12 bosons with linear attraction and Coulomb repulsion in 3D

In the 3D continuum (ħ = 1), 12 bosons have H = Σ pᵢ²/2 + Σ (1/(4rᵢⱼ) + rᵢⱼ), with 66 pairs. Bound the lowest energy E at zero total momentum.

Final and intermediate bounds are rounded outwards (lower ones down, upper ones up), with their coefficients rounded in the safe direction. Gaps come from the printed numbers.

1. Hall and Post's identity. At zero total momentum Σ pᵢ² = Σ (pᵢ − pⱼ)²/12, so H is 1/6 of a sum over pairs of h = −∇² + 3/(2r) + 6r.

2. A Coulomb envelope. Positive powers of r are convex in 1/r, so they lie above their tangents, and −∇² − g/r ≥ −g²/(2ℓ + 2)² at angular momentum ℓ.
Touching at r = 0.8, h ≥ −∇² + 9.6 − 2.34/r ≥ 9.6 − 2.34²/4 ≥ 8.231.
So E ≥ 11·8.231 ≥ 90.54.

3. Local energies. If φu > 0 and Q = r(h − ε)(φu)/φ ≥ 0, then h ≥ ε at that angular momentum, by Barta's inequality. The polynomial u is the series solution of Q = 0, cut off and rounded down.
ε = 8.8, φ = exp(−2r): Q = −ru″ − (2 − 4r)u′ + (5.5 − 12.8r + 6r²)u.
Then u = 1 + 2.7r gives Q ≥ 0.1 + 12.8r − 28.6r² + 16.2r³ ≥ 0, as 28.6² ≤ 4·12.8·16.2.
ε = 9.2, φ = exp(−2.7r): Q = −ru″ − (2 − 5.4r)u′ + (6.9 − 16.49r + 6r²)u.
Then u = 1 + 3.4r + 4.2r² gives Q ≥ 0.1 + 0.13r + 24.2r² − 48.9r³ + 25.2r⁴ ≥ 0, as 48.9² ≤ 4·24.2·25.2.
ε = 9.50, φ = exp(−3.2r): Q = −ru″ − (2 − 6.4r)u′ + (7.9 − 19.74r + 6r²)u.
Then u = 1 + 3.95r + 6.12r² + 4.55r³ gives Q ≥ 0.025r + 0.111r² + 26.19r³ − 53.10r⁴ + 27.3r⁵ ≥ 0, as 53.10² ≤ 4·26.19·27.3.
ε = 9.63, φ = exp(−3.7r): Q = −ru″ − (2 − 7.4r)u′ + (8.9 − 23.32r + 6r²)u.
Then u = 1 + 4.45r + 8.20r² + 8.04r³ + 4.27r⁴ gives Q ≥ 0.015r + 0.086r² + 0.12r³ + 26.10r⁴ − 51.34r⁵ + 25.62r⁶ ≥ 0, as 51.34² ≤ 4·26.10·25.62.
The first polynomial gives E ≥ 11·8.8 = 96.8, and the last E ≥ 11·9.63 = 105.93.

4. A trial state. With all 12 in exp(−r²/2), the relative motion has the oscillator energy 33/2, half of it kinetic, and Σ⟨1/rᵢⱼ⟩ = 66·√(2/π) ≤ 52.661 and Σ⟨rᵢⱼ⟩ = 66·2√(2/π) ≤ 105.33.

5. The upper bound. Stretching that state by t gives ⟨H⟩ ≤ 33/(4t²) + 13.166/t + 105.33t. At t = 0.62, E ≤ 108.01.

Result: 105.93 ≤ E ≤ 108.01. Relative to the trial state's kinetic energy, (33/4)/0.62² ≈ 21.5, the gaps are 81.3% (Coulomb envelope), 52.1% (first polynomial) and 9.7% (last polynomial). The pair's numerical solution, which guided each ε, would give 107.87 (uncertified).

Second case. 12 bosons have H = Σ pᵢ²/2 + Σ (1/(2rᵢⱼ) + rᵢⱼ), with 66 pairs.

1. Hall and Post's identity. At zero total momentum Σ pᵢ² = Σ (pᵢ − pⱼ)²/12, so H is 1/6 of a sum over pairs of h = −∇² + 3/r + 6r.

2. A Coulomb envelope.
Touching at r = 0.93, h ≥ −∇² + 11.16 − 2.1894/r ≥ 11.16 − 2.1894²/4 ≥ 9.961.
So E ≥ 11·9.961 ≥ 109.57.

3. Local energies.
ε = 10.5, φ = exp(−2r): Q = −ru″ − (2 − 4r)u′ + (7 − 14.5r + 6r²)u.
Then u = 1 + 3.5r gives Q ≥ 24r − 44.8r² + 21r³ ≥ 0, as 44.8² ≤ 4·24·21.
ε = 11.2, φ = exp(−3r): Q = −ru″ − (2 − 6r)u′ + (9 − 20.2r + 6r²)u.
Then u = 1 + 4.5r + 7.88r² + 6.71r³ gives Q ≥ 0.02r + 0.06r² + 48.99r³ − 88.27r⁴ + 40.26r⁵ ≥ 0, as 88.27² ≤ 4·48.99·40.26.
ε = 11.34, φ = exp(−3.6r): Q = −ru″ − (2 − 7.2r)u′ + (10.2 − 24.3r + 6r²)u.
Then u = 1 + 5.1r + 10.7r² + 12.1r³ + 7.76r⁴ gives Q ≥ 0.24r + 0.09r² + 0.17r³ + 72.81r⁴ − 116.0r⁵ + 46.56r⁶ ≥ 0, as 116.0² ≤ 4·72.81·46.56.
ε = 11.51, φ = exp(−4.4r): Q = −ru″ − (2 − 8.8r)u′ + (11.8 − 30.87r + 6r²)u.
Then u = 1 + 5.9r + 15.11r² + 22.34r³ + 21.11r⁴ + 13.10r⁵ + 5.079r⁶ gives Q ≥ 0.01r + 0.021r² + 0.1423r³ + 0.1942r⁴ + 0.0363r⁵ + 50.366r⁶ − 78.189r⁷ + 30.474r⁸ ≥ 0, as 78.189² ≤ 4·50.366·30.474.
The first polynomial gives E ≥ 11·10.5 = 115.5, and the last E ≥ 11·11.51 = 126.61.

4. A trial state. As in the last case.

5. The upper bound. Stretching that state by t gives ⟨H⟩ ≤ 33/(4t²) + 26.331/t + 105.33t. At t = 0.69, E ≤ 128.17.

Result: 126.61 ≤ E ≤ 128.17. Relative to the trial state's kinetic energy, (33/4)/0.69² ≈ 17.3, the gaps are 108% (Coulomb envelope), 73.2% (first polynomial) and 9.0% (last polynomial). The pair's numerical solution would give 127.44 (uncertified).

Third case. 12 bosons have H = Σ pᵢ²/2 + Σ (1/rᵢⱼ + rᵢⱼ), with 66 pairs.

1. Hall and Post's identity. At zero total momentum Σ pᵢ² = Σ (pᵢ − pⱼ)²/12, so H is 1/6 of a sum over pairs of h = −∇² + 6/r + 6r.

2. A Coulomb envelope.
Touching at r = 1.14, h ≥ −∇² + 13.68 − 1.7976/r ≥ 13.68 − 1.7976²/4 ≥ 12.872.
So E ≥ 11·12.872 ≥ 141.59.

3. Local energies.
ε = 13.2, φ = exp(−1.2r): Q = −ru″ − (2 − 2.4r)u′ + (8.4 − 14.64r + 6r²)u.
Then u = 1 + 4.2r gives Q ≥ 30.7r − 55.5r² + 25.2r³ ≥ 0, as 55.5² ≤ 4·30.7·25.2.
ε = 14.0, φ = exp(−2.7r): Q = −ru″ − (2 − 5.4r)u′ + (11.4 − 21.29r + 6r²)u.
Then u = 1 + 5.7r + 12.4r² + 13.3r³ gives Q ≥ 0.07r + 0.327r² + 137.2r³ − 208.8r⁴ + 79.8r⁵ ≥ 0, as 208.8² ≤ 4·137.2·79.8.
ε = 14.36, φ = exp(−4r): Q = −ru″ − (2 − 8r)u′ + (14 − 30.36r + 6r²)u.
Then u = 1 + 7r + 20.6r² + 34.2r³ + 35.8r⁴ + 24.4r⁵ + 10.3r⁶ gives Q ≥ 0.04r + 1.08r² + 0.184r³ + 0.088r⁴ + 3.312r⁵ + 112.6r⁶ − 166.4r⁷ + 61.8r⁸ ≥ 0, as 166.4² ≤ 4·112.6·61.8.
The first polynomial gives E ≥ 11·13.2 = 145.2, and the last E ≥ 11·14.36 = 157.96.

4. A trial state. As in the last case.

5. The upper bound. Stretching that state by t gives ⟨H⟩ ≤ 33/(4t²) + 52.661/t + 105.33t. At t = 0.83, E ≤ 162.85.

Result: 157.96 ≤ E ≤ 162.85. Relative to the trial state's kinetic energy, (33/4)/0.83² ≈ 12.0, the gaps are 177% (Coulomb envelope), 147% (first polynomial) and 40.75% (last polynomial). The pair's numerical solution would give 159.84 (uncertified).